An image state above a dielectric film

A film of thickness d = 10 and permittivity 1.5 lies on a metal, so v = 0.05/z + 0.24Σ (−0.2)ⁿ⁻¹/(z + 10n) over n ≥ 1. In atomic units H = −½ d²/dz² + V on the continuum z > 0, with a hard wall at 0 and V = −v. Enclose E, the lowest level.

Bounds are rounded outwards (lower ones down, upper ones up), and coefficients so as to raise the parabola. Gaps and percentages come from the printed numbers.

Near 0, v ≈ 0.05/z + 0.02188, and far out v ≈ 0.25/z − (5/3)/z². Since V ≥ −0.25/z, the Coulomb level with no nodes, n = 1, gives E ≥ −0.25²/(2·1²) = −1/32. V is concave in z², so it lies below the parabola −0.01534 + 0.00001617z² that touches at z = 16. Its frequency is ω = √0.00003234, so E ≤ −0.01534 + 1.5ω ≤ −0.0068.

The positive function ψ = z (z + 9.5)^(0.836) exp(−0.138z) has
  Hψ/ψ = V − 0.009522 + 0.05/z + 0.203368/(z + 9.5) + 0.068552/(z + 9.5)².
Interval arithmetic shows that this exceeds −0.00956 everywhere, so by Barta's theorem E does too.
Some values, each from the unrounded v:
z | z·v | V | parabola | Hψ/ψ
0.4 | 0.0584 | −0.146 | −0.0153 | −0.00928
1 | 0.0698 | −0.0698 | −0.0153 | −0.00933
4 | 0.112 | −0.0279 | −0.0151 | −0.00947
7 | 0.138 | −0.0197 | −0.0145 | −0.00951
10 | 0.156 | −0.0156 | −0.0137 | −0.00952
20 | 0.189 | −0.00946 | −0.00887 | −0.00951
40 | 0.215 | −0.00537 | 0.0105 | −0.00950
70 | 0.228 | −0.00326 | 0.0639 | −0.00950

Temple's E ≥ ⟨H⟩ − variance/(ρ − ⟨H⟩) needs a floor ρ under all but one level. Counting nodes in a staircase below V gives ρ = −0.00392. The trial φ = z (1 + 0.09z)exp(−0.14z) has Hφ = z (0.0109 − 0.000882z)exp(−0.14z) + (V + 0.05/z)φ, so ⟨H⟩ ≈ 0.004834 − 0.014342 = −0.009508, the first term being kinetic, with variance 3.61e-8. Subtracting 3.61e-8/0.00559 gives E ≥ −0.009515.

Lehmann's and Ritz's bounds from z (1 + (α − 0.05)z)exp(−αz), with a geometric sequence of α chosen afresh in each row. The moments (uncertified) are Ritz's, and the variance is that of the mixture with the highest Temple bound. Gaps are relative to the binding at the best upper bound.
functions | first α | ratio | ⟨z⟩ | ⟨v⟩ | variance | lower | upper | gap/binding | seconds, given the α
1 | 0.14 | – | 14.5 | 0.0143 | 3.6e-8 | −0.0095145 | −0.0095079 | 6.9e-4 | 0.02
2 | 0.12 | 1.2 | 14.3 | 0.0145 | 5.0e-9 | −0.00951039 | −0.00951000 | 4.1e-5 | 0.02
3 | 0.11 | 1.3 | 14.3 | 0.0145 | 1.2e-9 | −0.009510116 | −0.009510087 | 3.0e-6 | 0.02
5 | 0.1 | 1.2 | 14.3 | 0.0145 | 4.7e-12 | −0.00951009974 | −0.00951009950 | 2.5e-8 | 0.02

So −0.00951009974 ≤ E ≤ −0.00951009950. Half of the variance comes from z < 4.1 with one function, and from z < 49 with 5. Relative to the binding energy, the earlier lower bounds fall short of the best upper one by 229% (Coulomb) and 0.52% (Barta). The state is bound by about 259 meV, 0.76 nm above the wall on average.

Varying d:
d | parabola | lower | upper
3.5 | −0.00968 | −0.0149162 | −0.0149161
7 | −0.00781 | −0.0112072 | −0.0112071
10 | −0.0068 | −0.0095101 | −0.0095100
14 | −0.00589 | −0.0080762 | −0.0080761
28 | −0.00421 | −0.0056660 | −0.0056659